Casimir bounds for V₁₂Cr₃ as a 15-site fragment of the triangular lattice

Sites 1, 2, 3, 5, 7…11, 13, 14, 15 are V⁴⁺ (s = 1/2); sites 4, 6, 12 are Cr³⁺ (s = 3/2). H = Σ J Sᵢ·Sⱼ over 24 bonds (model values, cm⁻¹):
J = 60 on 1–3, 2–3, 3–5, 7–8, 8–9, 8–11, 10–13, 13–14, 13–15
J = 40 on 1–2, 5–9, 5–10, 7–11, 9–10, 14–15
J = 10 on 3–6, 4–5, 4–8, 4–9, 5–6, 6–10, 9–12, 10–12, 12–13
Bound E₀, the lowest of its 262,144 energies, by splitting H into solvable pieces.

Bounds are rounded outwards (lower ones down, upper ones up). Gaps, the slack and its shares come from the printed numbers.

If H is a sum of pieces, E₀ is at least the sum of their lowest eigenvalues. S(A) sums the spins on the sites A, so S(A)² = Σ s(s+1) + 2Σ Sᵢ·Sⱼ. Two such spins of sizes a and b, coupled to c (written a ⊗ b → c), have S(A)·S(B) = [c(c+1) − a(a+1) − b(b+1)]/2. Images are under the 24 symmetries generated by (7 11), (14 15), (1 2) and (1 7 14)(2 11 15)(3 8 13)(4 12 6)(5 9 10).

Minimizing each bond, E₀ ≥ −6×40×(1/2)×(1/2 + 1) − 9×60×(1/2)×(1/2 + 1) − 9×10×(1/2)×(3/2 + 1) = −697.5. That would need S₅·S(3,4,6,9,10) = −3×0.75 − 2×1.25 = −4.75, below its minimum −2.75.

A star is a site with some of its neighbours. A linear program shares the couplings among stars:
  10 S₃·S(1,2,5,6) ≥ −10×(1/2)×(3 + 1) = −20; likewise S₈·S(4,7,9,11) and S₁₃·S(10,12,14,15)
  10 S₅·S(3,4,9,10) ≥ −10×(1/2)×(3 + 1) = −20; likewise S₉·S(5,8,10,12) and S₁₀·S(5,6,9,13)
  10 S₅·S(3,6,9,10) ≥ −10×(1/2)×(3 + 1) = −20; likewise S₉·S(4,5,8,10) and S₁₀·S(5,9,12,13)
  30 S₃·S(1,2,5) ≥ −30×(1/2)×(3/2 + 1) = −37.5; likewise S₈·S(7,9,11) and S₁₃·S(10,14,15)
  20 S₁·S(2,3) ≥ −20×(1/2)×(1 + 1) = −20; likewise S₂·S(1,3), S₇·S(8,11), S₁₁·S(7,8), S₁₄·S(13,15) and S₁₅·S(13,14)
Pairs in several pieces get their full J: 2×20 = 40 on 1–2; 30 + 20 + 10 = 60 on 1–3; 30 + 3×10 = 60 on 3–5; 4×10 = 40 on 5–9 (and pairs equivalent by symmetry). So E₀ ≥ −3×20 − 3×20 − 3×20 − 3×37.5 − 6×20 = −412.5. No weights do better: ⟨Sᵢ·Sⱼ⟩ = −0.5 on 1–2, 1–3, 2–3, 5–9, 5–10, 7–8, 7–11, 8–11, 9–10, 13–14, 13–15, 14–15; −0.25 on 3–5, 8–9, 10–13; −0.75 on 3–6, 4–5, 4–8, 4–9, 5–6, 6–10, 9–12, 10–12, 12–13 obeys all such inequalities at this energy. But it makes S(1,2,3)² = 2.25 + 2×(−3×0.5) = −0.75, below its minimum 0.75.

Adding triangles:
  10 S₅·S(3,4,9,10) ≥ −10×(1/2)×(3 + 1) = −20; likewise S₉·S(5,8,10,12) and S₁₀·S(5,6,9,13)
  20 S₃·S(1,2,5) ≥ −20×(1/2)×(3/2 + 1) = −25; likewise S₈·S(7,9,11) and S₁₃·S(10,14,15)
  20 S(1,2,3)² ≥ 20×(1/2)×(3/2) = 15; likewise S(7,8,11)² and S(13,14,15)²
  5 S(3,5,6)² ≥ 5×(1/2)×(3/2) = 3.75; likewise S(4,8,9)² and S(10,12,13)²
  20 S₅·S(3,9) ≥ −20×(1/2)×(1 + 1) = −20; likewise S₉·S(8,10) and S₁₀·S(5,13)
Pairs in several pieces get their full J: 40 + 20 = 60 on 1–3; 2×20 + 2×10 = 60 on 3–5; 20 + 2×10 = 40 on 5–9 (and pairs equivalent by symmetry). Subtract the squares' s(s+1) terms, 210×0.75 + 15×3.75 = 213.75. So E₀ ≥ −3×20 − 3×25 + 3×15 + 3×3.75 − 3×20 − 213.75 = −352.5. Bicliques such as S(3,10)·S(5,6) gain nothing.

S(A)², S(B)² and S(A)·S(B) commute, so mixed pieces are solvable too, bonded or not:
  10 S₅·S(3,4,9,10) + (5/6) S(3,4,9,10)² is least at 1/2 ⊗ 3 → 5/2: 10×(−2) + (5/6)×12 = −10 [3 images]
  (175/6) S₃·S(1,2,5) + (55/12) S(1,2,5)² is least at 1/2 ⊗ 3/2 → 1: (175/6)×(−5/4) + (55/12)×(15/4) = −925/48 [3 images]
  (185/12) S(1,2,3)² ≥ (185/12)×(1/2)×(3/2) = 185/16; likewise S(7,8,11)² and S(13,14,15)²
  −(5/6) S(3,4,10)² ≥ −(5/6)×(5/2)×(7/2) = −175/24; likewise S(5,8,12)² and S(6,9,13)²
  (25/3) S₄·S(8,9) + (125/12) S(8,9)² is least at 3/2 ⊗ 1 → 1/2: (25/3)×(−5/2) + (125/12)×2 = 0 [3 images]
  (55/6) S(5,9,10)² ≥ (55/6)×(1/2)×(3/2) = 55/8
  −(55/6) S₁·S₅ ≥ −(55/6)×(1/2)×(1/2) = −55/24; likewise S₂·S₅, S₇·S₉, S₉·S₁₁, S₁₀·S₁₄ and S₁₀·S₁₅
  (5/3) S₃·S₆ ≥ −(5/3)×(1/2)×(3/2 + 1) = −25/12; likewise S₄·S₈ and S₁₂·S₁₃
  −(5/3) S₃·S₉ ≥ −(5/3)×(1/2)×(1/2) = −5/12; likewise S₅·S₁₃ and S₈·S₁₀
Pairs in several pieces get their full J: 185/6 + 55/6 = 40 on 1–2; 185/6 + 175/6 = 60 on 1–3; 55/6 − 55/6 = 0 on 1–5; 5/3 − 5/3 = 0 on 3–4, 3–9, 3–10, 4–10; 175/6 + 125/6 + 10 = 60 on 3–5; 25/3 + 5/3 = 10 on 3–6, 4–9; 55/3 + 2×10 + 5/3 = 40 on 5–9 (and pairs equivalent by symmetry). Subtract the squares' s(s+1) terms, (545/2)×(3/4) = 1635/8. So E₀ ≥ −3×10 − 3×925/48 + 3×185/16 − 3×175/24 + 55/8 − 6×55/24 − 3×25/12 − 3×5/12 − 1635/8 = −1175/4.

Any state's mean energy bounds E₀ from above. A collinear state with 3, 4, 6, 7, 9, 11, 13 down frustrates 1–2, 3–6, 4–9, 5–10, 7–11, 10–12, 14–15 and gives −9×15 − 2×10 − 6×7.5 + 3×7.5 + 4×10 = −137.5. In a coupled state Sᵢ acts as gᵢS(A) (projection theorem), with g = 1 at first. Joining A to B adds the energy K times the product S(A)·S(B), where K = Σ J gᵢgⱼ over the bonds between them:
  Align S(1,2,5) to 3/2: g = 1/3, inner bonds 40×0.25 = 10.
  Align S(4,6) to 3: g = 1/2.
  Align S(7,9,11) to 3/2: g = 1/3, inner bonds 40×0.25 = 10.
  S₁₄ with S₁₅, 1/2 ⊗ 1/2 → 0: product (0 − 0.75 − 0.75)/2 = −0.75, K = 40, energy −30.
  S₁₀ with S₁₃, 1/2 ⊗ 1/2 → 0: product (0 − 0.75 − 0.75)/2 = −0.75, K = 60, energy −45.
  S(1,2,5) with S₃, 3/2 ⊗ 1/2 → 1: product (2 − 3.75 − 0.75)/2 = −1.25, K = 3×60×(1/3) = 60, energy −75; g scales by (3.75 − 1.25)/2 = 5/4 and −1/4.
  S(1,2,3,5) with S₁₂, 1 ⊗ 3/2 → 5/2: product (8.75 − 2 − 3.75)/2 = 1.5, K = 0, energy 0; g scales by (2 + 1.5)/8.75 = 2/5 and 3/5.
  S(7,9,11) with S₈, 3/2 ⊗ 1/2 → 1: product (2 − 3.75 − 0.75)/2 = −1.25, K = 3×60×(1/3) = 60, energy −75; g scales by (3.75 − 1.25)/2 = 5/4 and −1/4.
  S(1,2,3,5,12) with S(7,8,9,11), 5/2 ⊗ 1 → 3/2: product (3.75 − 8.75 − 2)/2 = −3.5, K = 40×(1/6)×(5/12) + 10×(5/12)×(3/5) = 95/18, energy −665/36; g scales by (8.75 − 3.5)/3.75 = 7/5 and −2/5.
  S(1,2,3,5,7,8,9,11,12) with S(4,6), 3/2 ⊗ 3 → 3/2: product (3.75 − 3.75 − 12)/2 = −6, K = 10×(−7/50)×(1/2) + 2×10×(7/30)×(1/2) + 10×(1/10)×(1/2) + 10×(−1/6)×(1/2) = 1.3, energy −7.8.
So E₀ ≤ 2×10 − 30 − 45 − 2×75 − 665/36 − 7.8 < −231.27, with S = 3/2 carried by S(1…9,11,12).

method | certified E₀ | relative gap to −242.48
24 bonds | ≥ −697.50 | 188%
+ 129 stars | ≥ −412.50 | 70%
+ 10 triangles | ≥ −352.50 | 45%
+ 6 bicliques | ≥ −352.50 | 45%
28 pieces as above | ≥ −293.75 | 21%
best mixed pieces found on pairs, ≤ 6 connected sites, stars or bicliques (0.2 s) | ≥ −288.91 | 19%
SDP, ⟨O†O⟩ ≥ 0 for O linear in the spins (23 moments, <0.1 s) | ≥ −428.00 | 77%
SDP, O quadratic (689 moments, 0.9 s) | ≥ −251.76 | 3.8%
collinear | ≤ −137.50 | 43%
coupled | ≤ −231.27 | 4.6%
matrix-product state (65 multiplets kept, S = 3/2, 3 s) | ≤ −242.48 | 0

Uncertified ⟨Sᵢ·Sⱼ⟩, averaged over images, in the matrix-product state (coupled state in brackets): −0.08 (−0.08) on 1–2, −0.30 (−0.28) on 1–3, −0.42 (−0.53) on 3–5, −0.27 (0.04) on 3–6, −0.75 (−0.53) on 4–5, 0.08 (−0.07) on 4–9, −0.16 (−0.08) on 5–9. The last split's slack, −242.48 + 293.75 = 51.27, divides among its pieces by how far their means in that state (from unrounded correlations) exceed their minima:
piece | mean | minimum | share with images
(25/3) S₄·S(8,9) + (125/12) S(8,9)² | 5.24 | 0 | 31%
(185/12) S(1,2,3)² | 13.55 | 11.5625 | 12%
−(55/6) S₁·S₅ | −1.34 | −55/24 | 11%
(5/3) S₃·S₆ | −0.45 | −25/12 | 10%
(55/6) S(5,9,10)² | 11.6 | 6.875 | 9%
(175/6) S₃·S(1,2,5) + (55/12) S(1,2,5)² | −17.7 | −925/48 | 9%
10 S₅·S(3,4,9,10) + (5/6) S(3,4,9,10)² | −8.5 | −10 | 9%
−(5/6) S(3,4,10)² | −6.0 | −175/24 | 8%
−(5/3) S₃·S₉ | −0.08 | −5/12 | 2%
Rounding makes the shares total 101%.